Five spin-½ electrons on Haldane's sphere at 2l = 5 with Coulomb repulsion in graphene's n = 1 level, total spin 3/2

N = 5 spin-½ electrons share the 6 orbitals of one Landau level on a sphere, a finite shell with l = 5/2. That is one flux quantum above the value 2l = N − 1 of the ferromagnetic ν = 1 state. With n_m the number of pairs of angular momentum 2l − m (spin triplets for odd m, singlets otherwise), and Haldane's pseudopotentials V_m as coefficients,
H = 0.9532 n₀ + 0.7286 n₁ + 0.5984 n₂ + 0.4895 n₃ + 0.4483 n₄ + 0.4316 n₅.
These are the rounded values for 1/r (in units of e²/εℓ) in graphene's n = 1 level (equal parts of n = 0 and n = 1), with r the chord in magnetic lengths ℓ and radius √2. There is no neutralizing background. Bound the lowest energy E with total spin S = 3/2.

After allowing for any numerical error, bounds are rounded outwards (lower ones down, upper ones up), and the certificate's constant down. Gaps come from the printed numbers.

The 6 numbers n_m ≥ 0 sum to 10, of which S(S + 1)/2 + 3N(N − 2)/8 = 15/2 are triplets. Spread evenly over the pair states they give 6.625, the mean energy of all 84 states with S = S_z = 3/2. The best S = 3/2 vector in 12 occupation states (4 ms) gives E ≤ 6.224. Gaps to the upper bound are given as shares of the 0.401 gained below that mean.

Minimizing ⟨H⟩ over mean n_m, under conditions that every state obeys, bounds E from below. The rank-k density multipole has the square G_k = 5 + 2 Σ R_k(m) n_m ≥ 0, where the 6j symbol in R_k(m) = 6(−1)^m{5/2 5/2 5−m; 5/2 5/2 k} makes it a polynomial in x = (5 − m)(6 − m)/17.5 − 1: R₁ = x, R₂ = (105 x² + 6 x − 35)/64. The spin density gives G′_k = 15 + 2 (Σ_triplet − 3 Σ_singlet) R_k n_m ≥ 0.
With G₁ alone, the minimum 6.127 has n₁ = 225/56, n₂ = 2.5 and n₃ = 195/56, where R₁ ≈ 0.143, −0.314, −0.657 and G₁ = 0.
With G₁ and G₂ alone, the minimum 6.133 has n₀ ≈ 0.127, n₁ = 185/48, n₂ ≈ 2.37 and n₃ = 175/48, where R₂ ≈ 0.357, −0.500, −0.414, 0.100 and G₁ = G₂ = 0.
Each row gives the bound, and the multipole that its minimum violates most (relative to its constant term), both from unrounded n_m.
conditions | E ≥ | gap | worst multipole | time
G_k, k ≤ 1 | 6.127 | 24% | G₂ = −0.39 | <1 ms
G_k, k ≤ 2 | 6.133 | 23% | all ≥ 0 | <1 ms
all G_k, G′_k | 6.133 | 23% | all ≥ 0 | <1 ms
Onsager's choice, subtracting the potential's own multipole expansion, gives 6.095 (gap 32%).

A rounded certificate for the full linear program subtracts
0.161 G₁ + 0.015 G₂ − 0.014 (triplets − 15/2)
from H, leaving the constant −0.98500 and pair energies ≥ 0.71160. So E ≥ 10·0.71160 − 0.98500 ≥ 6.131. The best trial state's excess of 0.093 over that sits, by unrounded values, in G₂ (71%), G₁ (15%) and n₅ (9%), with the other 5% in smaller terms. The unrounded certificate, which isn't printed, proves the stronger 6.133.

For cubic O, O†O + OO† has no three-body part, so it constrains the n_m too. Its positivity for O = a†a†a† (T1: 10 blocks up to 2×2, 10 ms) gives 6.146 (gap 19%). Adding O = a†a†a (T2: 15 blocks up to 6×6, 30 ms) gives 6.153 (gap 18%). In all, 6.153 ≤ E ≤ 6.224, with the lower bound from the run with T2, whose own certificate isn't printed.

The mean n_m at each optimum, and the structure factor from all the unrounded n_m (uncertified):
m | x | spread evenly | linear program | + T1, T2 | best trial
0 | 0.71 | 1.31 | 0.13 | 0.00 | 1.18
1 | 0.14 | 4.50 | 3.85 | 4.63 | 3.11
2 | −0.31 | 0.83 | 2.37 | 1.78 | 0.75
3 | −0.66 | 2.50 | 3.65 | 2.64 | 4.06
4 | −0.89 | 0.36 | 0 | 0.72 | 0.57
5 | −1.00 | 0.50 | 0 | 0.23 | 0.33
G_k/5 for k = 1, …, 5, linear program: 0, 0, 1.27, 0.44, 0.56.
+ T1, T2: 0.00, 0.17, 0.68, 0.54, 0.78.
Best trial: 0.02, 0.87, 1.07, 0.23, 0.46.

The same conditions, spin by spin:
S | E ≥ | E ≤
1/2 | 6.170 | 6.191
3/2 | 6.153 | 6.224
5/2 | 6.138 | 6.292
No spin is excluded for the ground state. A Zeeman term −B S_z forces S = 5/2 when B > 0.139.